First hole band in a continuum model of twisted bilayer MoSe₂ at 4.5°

Take a moiré period of 4.2 nm and a mass of 0.6 mₑ, rounded so that a wave p = (h, j), in reciprocal vectors 60° apart, costs 189|p|² = 189(h² + hj + j²) meV. Summing over g = (1, 0), (−1, 1), (0, −1), and with illustrative couplings, one valley's holes see −16 Σ cos(g·r + 108°) in layer 1 and −16 Σ cos(g·r − 108°) in layer 2. Tunnelling out of layer 2 multiplies by −6 Σ exp(iq·r), over q = (−1/3, −1/3), (2/3, −1/3), (−1/3, 2/3). Bloch vector k has p = k + G + K in layer 1 and k + G − K in layer 2, with K = (1/3, 1/3). G is any reciprocal vector. With bands E₁(k) ≤ E₂(k) ≤ …, bound the first one's width W and the gap Δ = min E₂ − max E₁, and test whether the band is topological.

Bounds not marked as approximate are rounded outwards (lower ones down, upper ones up), scaled squared distances up and margins down. Percentages and bounds on W and Δ come from the printed numbers.

The potential is at least −47 and the tunnelling at most 18 in norm, so H ≥ 189|p|² − 65. Using that on the waves beyond a cutoff, in the Schur complement, gives a lower matrix to set against Ritz's. At Γ and ±K, combine each wave with its turns by 120°, which takes (1, 0) to (−1, 1), and by 240°, weighted by 1, ωᵐ and ω²ᵐ, with ω = exp(2πi/3). H conserves this rotation index m, and the waves with |p|² ≤ 1/3 give these small matrices:

k | m | layer: diagonal entry | size of coupling | lowest level ≤ | with more waves
Γ | 0 | 1: 63 − 16 cos 108° ≈ 67.94; 2: 63 − 16 cos 108° ≈ 67.94 | 12 | 56.0 | [55.6, 55.7]
Γ | 1 | 1: 63 − 16 cos 228° ≈ 73.71; 2: 63 − 16 cos 228° ≈ 73.71 | 6 | 67.8 | [65.8, 65.9]
Γ | 2 | 1: 63 − 16 cos 348° ≈ 47.35; 2: 63 − 16 cos 348° ≈ 47.35 | 6 | 41.4 | [40.5, 40.6]
K | 0 | 1: 63 − 16 cos 108° ≈ 67.94; 2: 0 | 6√3 | −1.5 | [−3.6, −3.5]
K | 1 | 1: 63 − 16 cos 348° ≈ 47.35 | – | 47.4 | [45.3, 45.4]
K | 2 | 1: 63 − 16 cos 228° ≈ 73.71 | – | 73.8 | [72.0, 72.1]

Inversion with the layers swapped gives −K the levels of K, with the same m. In the whole zone |k| ≤ 1/√3, and one lower matrix serves for all levels below 52 if the omitted waves lie higher:

waves | omitted waves at least | upper − lower for E₁ and E₂ at the corners
24 | 189(√(13/3) − 1/√3)² − 65 ≈ 363 | up to about 0.15
42 | 189(√(19/3) − 1/√3)² − 65 ≈ 646 | up to about 0.00085

The symmetry k → −k, the rotations and a mirror with complex conjugation leave 1/12 of the zone, a triangle with corners Γ = (0, 0), M = (1/2, 0) and K = (1/3, 1/3). Cut it into cells, and let μ ≤ E₁ be the lower matrix's least eigenvalue. For any point c, μ − 189|k − c|² is concave in k, so its least value at the corners bounds the whole cell. With rounded entries, four triangles give E₁ ≥ −3.7:

corners | μ there | c | 189 × squared distance to c | least difference
Γ, M, (1/6, 1/6) | 40.5, 7.2, 11.0 | (0.37, 0.06) | 30.8, 2.5, 5.9 | 4.7
(1/6, 1/6), (1/3, 1/12), K | 11.0, 6.9, −3.6 | (0.33, 0.32) | 14.3, 10.5, 0.1 | −3.7
(1/3, 1/12), (5/12, 1/6), K | 6.9, 0.0, −3.6 | (0.33, 0.32) | 10.5, 3.4, 0.1 | −3.7
(1/3, 1/12), M, (5/12, 1/6) | 6.9, 7.2, 0.0 | (5/12, 1/6) | 4.0, 4.0, 0 | 0.0

From above, freeze each cell's lowest state at its centre. Its energy is convex in k, so the corners prove E₁ ≤ 48.4:

corners | frozen state's energy there
Γ, (1/4, 0), (1/12, 1/12) | 48.4, 20.7, 29.4
(1/12, 1/12), (1/4, 0), (1/6, 1/6) | 28.7, 20.8, 11.9
(1/6, 1/6), M, K | 11.6, 11.1, −2.9
(1/4, 0), M, (1/6, 1/6) | 20.1, 9.2, 13.1

E₂ is bounded from below like E₁, after adding to the lower matrix a large multiple of the projector on the centre's lowest state, which has rank one. Conversely, E₁ ≤ −3.579 at K, E₁ ≥ 40.551 at Γ and E₂ ≤ 17.381 at M, so Δ ≤ −23.170 and W ≥ 44.130. The slack is the distance to that, as a share of it. Now bisect the worst cell repeatedly, each half keeping its parent's bound if that is better. Here the corner values and distances aren't rounded.

triangles, at most | min E₁ ≥ | max E₁ ≤ | min E₂ ≥ | W ≤ | slack | time
4 | −3.7 | 48.4 | 14.3 | 52.1 | 18% | 0.1 s
16 | −3.616 | 40.556 | 17.294 | 44.172 | 0.095% | 0.3 s

So 44.130 ≤ W ≤ 44.172 and −23.262 ≤ Δ ≤ −23.170 meV. The bands overlap in energy, so these bounds don't show that band 1 is separate, or decide its Chern number.

As the tunnelling varies from its 6 meV, these are the lowest state's m and the least margin by which it lies below the next:

tunnelling | Γ | K | −K
2 | 2, by 3.3 | 0, by 48 | 0, by 48
5 | 2, by 8.4 | 0, by 48 | 0, by 48
12 | 2, by 8.4 | 0, by 51 | 0, by 51
30 | 0, by 11 | 0, by 65 | 0, by 65

So bands 1 and 2 touch at Γ between 12 and 30.